Bounds on the width of the lowest band of a planar rotor in the potential −3 cos φ − 15 cos 6φ

A planar rotor has H = (n − g)² + V in units of its rotational constant, with V = −3 cos φ − 15 cos 6φ and n = −i d/dφ on functions of period 2π. A flux of g quanta threads its ring. Bound the width of the lowest band, Δ, which is the ground energy at g = ½ minus that at g = 0.

Bounds, including derived ones, are rounded outwards (lower ones down, upper ones up). The relative width of Δ's interval comes from the printed numbers.

Gauging g away makes ψ periodic at g = 0 and antiperiodic at g = ½. Let E₀ be the lowest periodic level, and E₊ and E₋ the lowest even and odd antiperiodic ones, so that Δ = min(E₊, E₋) − E₀. In z = cos φ, V = −480z⁶ + 720z⁴ − 270z² − 3z + 15. Each of these states has the sign of a known function G, so μₜ = ∫zᵗ Gψ dφ are moments of a positive measure (Handy and Bessis). Write (H − E)Gh = GR, with primes for d/dz. Then ∫GRψ = 0 for h = zᵗ is their recursion, and their Hankel minors are nonnegative.
For E₀, with G = 1 and μ₀ = 1:
  R = (z² − 1)h″ + zh′ + (−480z⁶ + 720z⁴ − 270z² − 3z + 15 − E)h
  −480μₜ₊₆ + 720μₜ₊₄ − 270μₜ₊₂ − 3μₜ₊₁ + [(t² + 15) − E]μₜ − t(t − 1)μₜ₋₂ = 0
  μ₆ = (15 − E − 3μ₁ − 270μ₂ + 720μ₄)/480
  μ₇ = (16μ₁ − Eμ₁ − 3μ₂ − 270μ₃ + 720μ₅)/480
  μ₈ = (41 − 3E − 9μ₁ − 772μ₂ − 2Eμ₂ − 6μ₃ + 1620μ₄)/960
  μ₄μ₆ − μ₅² = (15μ₄ − Eμ₄ − 3μ₁μ₄ − 270μ₂μ₄ + 720μ₄² − 480μ₅²)/480 ≥ 0
For E₊, with G = cos(φ/2) and μ₀ = 1:
  R = (z² − 1)h″ + (2z − 1)h′ + (−480z⁶ + 720z⁴ − 270z² − 3z + 15.25 − E)h
  −480μₜ₊₆ + 720μₜ₊₄ − 270μₜ₊₂ − 3μₜ₊₁ + [0.25(4t² + 4t + 61) − E]μₜ − tμₜ₋₁ − t(t − 1)μₜ₋₂ = 0
  μ₆ = (61 − 4E − 12μ₁ − 1080μ₂ + 2880μ₄)/1920
  μ₇ = (−4 + 69μ₁ − 4Eμ₁ − 12μ₂ − 1080μ₃ + 2880μ₅)/1920
  μ₈ = (167 − 12E − 52μ₁ − 3070μ₂ − 8Eμ₂ − 24μ₃ + 6480μ₄)/3840
  μ₄μ₆ − μ₅² = (61μ₄ − 4Eμ₄ − 12μ₁μ₄ − 1080μ₂μ₄ + 2880μ₄² − 1920μ₅²)/1920 ≥ 0
For E₋, with G = sin(φ/2) and μ₀ = 1:
  R = (z² − 1)h″ + (2z + 1)h′ + (−480z⁶ + 720z⁴ − 270z² − 3z + 15.25 − E)h
  −480μₜ₊₆ + 720μₜ₊₄ − 270μₜ₊₂ − 3μₜ₊₁ + [0.25(4t² + 4t + 61) − E]μₜ + tμₜ₋₁ − t(t − 1)μₜ₋₂ = 0
  μ₆ = (61 − 4E − 12μ₁ − 1080μ₂ + 2880μ₄)/1920
  μ₇ = (4 + 69μ₁ − 4Eμ₁ − 12μ₂ − 1080μ₃ + 2880μ₅)/1920
  μ₈ = (167 − 12E − 20μ₁ − 3070μ₂ − 8Eμ₂ − 24μ₃ + 6480μ₄)/3840
  μ₄μ₆ − μ₅² = (61μ₄ − 4Eμ₄ − 12μ₁μ₄ − 1080μ₂μ₄ + 2880μ₄² − 1920μ₅²)/1920 ≥ 0

An h with R > 0 contradicts this, and so excludes E. The table has the best bounds found as more moments are used, each with an exactly checked h. Diagonalization guides the search for E.

moments up to | E₀ | E₊ | E₋ | Δ | seconds
z⁶ | [−18.02, 17.74] | [−17.84, 17.90] | [−17.77, 17.96] | ≤ 36.0 | 0.2
z⁸ | [−16.88, 13.18] | [−16.89, 13.19] | [−14.99, 15.34] | ≤ 30.1 | 0.1
z¹⁰ | [−16.55, 13.18] | [−14.24, 13.06] | [−13.87, 14.71] | ≤ 29.7 | 0.2
z¹² | [−8.12, 2.09] | [−7.93, 2.45] | [−6.55, 2.39] | ≤ 10.6 | 0.2
z¹⁶ | [−7.20, −1.76] | [−6.57, −2.91] | [−4.63, −1.68] | ≤ 4.29 | 0.3
z²⁰ | [−5.14, −4.78] | [−5.13, −4.78] | [−3.22, −2.87] | ≤ 0.36 | 0.4
z²⁴ | [−4.984, −4.938] | [−4.973, −4.949] | [−3.091, −3.035] | ≤ 0.035 | 0.6
z²⁸ | [−4.9646, −4.9589] | [−4.9634, −4.9595] | [−3.0633, −3.0605] | ≤ 0.0051 | 0.9
z³² | [−4.96183, −4.96168] | [−4.96154, −4.96141] | [−3.06199, −3.06187] | [0.00014, 0.00042] | 1
z⁴⁰ | [−4.96175892, −4.96175831] | [−4.96147746, −4.96147707] | [−3.06193363, −3.06193335] | [0.00028085, 0.00028185] | 2

The last interval for Δ has a width of 0.0036 times its midpoint. At g = ½ the ground state is even about φ = 0 in this gauge, and the first excitation energy lies in [1.89954344, 1.89954411].

The same method gives Δ as the moment of inertia is scaled, with V and the unit of energy kept. The factors 2 and 3 were not tried, as diagonalization gives too small a Δ there.

factor | Δ
0.5 | [0.018211, 0.018227]
1 | [0.00028085, 0.00028185]